A waveguide of width 5 with two bulges

x | 0 | 2 | 5 | 7 | 13 | 16 | 17 | 23
ceiling | 5 | 6 | 7 | 7 | 6 | 5 | 6 | 5
floor | 0 | 0 | 0 | 0 | 0 | 0 | 0 | 0

Two hard walls run straight between these heights, and level beyond them. Bound the eigenvalues λₙ of −∇² below the continuum.

Bounds are rounded outwards (lower ones down, upper ones up), and all levels with the potential V are rounded down. Gaps and percentages come from the printed numbers.

The continuum's edge is π²/25 = 0.3947842. A cross-section of width w costs at least V = π²/w², so the lowest level of −f″ + Vf is a lower bound. Trial states f(x) times the local transverse ground state instead see W = V + (π²(a² + ab + b²)/3 + (a − b)²/4)/w², where a and b are the floor's and ceiling's slopes. So every level of −f″ + Wf is an upper bound (Born–Huang).

x | w | a, b | Ww²
0 to 2 | 5 to 6 | 0, 1/2 | 13π²/12 + 1/16 = 10.75
2 to 5 | 6 to 7 | 0, 1/3 | 28π²/27 + 1/36 = 10.26
5 to 7 | 7 | 0, 0 | π² = 9.870
7 to 13 | 7 to 6 | 0, −1/6 | 109π²/108 + 1/144 = 9.968
13 to 16 | 6 to 5 | 0, −1/3 | 28π²/27 + 1/36 = 10.26
16 to 17 | 5 to 6 | 0, 1 | 4π²/3 + 1/4 = 13.41
17 to 23 | 6 to 5 | 0, −1/6 | 109π²/108 + 1/144 = 9.968

At the energy edge − κ², the solution that decays on the left starts with f′/f = κ. By Sturm, a level lies lower exactly if f has a node or ends with f′/f < −κ. In unit steps, integrate with each step's least V at κ = 0.39, and with its largest W at κ = 0.35. The integration carries unrounded values.

to x | w there | least V | f′/f | largest W | f′/f
1 | 11/2 | 0.326 | 0.342 | 0.430 | 0.375
2 | 6 | 0.274 | 0.279 | 0.356 | 0.334
3 | 19/3 | 0.246 | 0.221 | 0.285 | 0.260
4 | 20/3 | 0.222 | 0.164 | 0.256 | 0.193
5 | 7 | 0.201 | 0.104 | 0.231 | 0.126
6 | 7 | 0.201 | 0.057 | 0.201 | 0.048
7 | 7 | 0.201 | 0.014 | 0.201 | −0.024
8 | 41/6 | 0.201 | −0.028 | 0.213 | −0.086
9 | 20/3 | 0.211 | −0.061 | 0.224 | −0.147
10 | 13/2 | 0.222 | −0.087 | 0.236 | −0.217
11 | 19/3 | 0.234 | −0.105 | 0.249 | −0.308
12 | 37/6 | 0.246 | −0.114 | 0.262 | −0.460
13 | 6 | 0.260 | −0.110 | 0.277 | −0.841
14 | 17/3 | 0.274 | −0.088 | 0.320 | −4.6
15 | 16/3 | 0.307 | −0.027 | 0.361 | node
16 | 5 | 0.347 | 0.076 | 0.411 | –
17 | 6 | 0.274 | 0.100 | 0.536 | –
18 | 35/6 | 0.274 | 0.119 | 0.293 | –
19 | 17/3 | 0.290 | 0.148 | 0.310 | –
20 | 11/2 | 0.307 | 0.185 | 0.330 | –
21 | 16/3 | 0.326 | 0.226 | 0.350 | –
22 | 31/6 | 0.347 | 0.268 | 0.373 | –
23 | 5 | 0.370 | 0.310 | 0.399 | –

The first ends above −0.39 with no node, so no level is below 0.2426. The second has a node, so λ₁ ≤ 0.2723. These and finer steps give these levels, where with V only the first is a bound:

step | levels with V | with W
1 | 0.2470, 0.3236, 0.3751 | 0.2657, 0.3674, 0.3947704
1/4 | 0.2518, 0.3345, 0.3819 | 0.2600, 0.3558, 0.39174
1/32 | 0.2533, 0.3377, 0.3838 | 0.2585, 0.3524, 0.39027

Cutting off a lead 1.5 widths down with a Robin wall of coefficient κ leaves a tail that costs at least its threshold minus κ². So λₙ is at least the smaller of that and the cut region's n-th level, which finite elements bound by Lehmann–Goerisch. The same functions, with tails that decay at the rate κ, give upper bounds. Binding is the edge minus the upper bound.

n | κ | lower | upper | binding/edge | gap/binding
1 | 0.3708 | 0.257254 | 0.257255 | 34.8% | 0.00073%
2 | 0.2206 | 0.346081 | 0.346094 | 12.3% | 0.027%
3 | 0.08263 | 0.387949 | 0.387954 | 1.73% | 0.073%

Neumann cuts at x = 0 and 23 leave level 4 at or above 0.4724, so exactly three levels lie below the edge. Of the binding energies of the first three, in steps of 1/32, V gives 103%, 117% and 161%, and W gives 99%, 87% and 66%.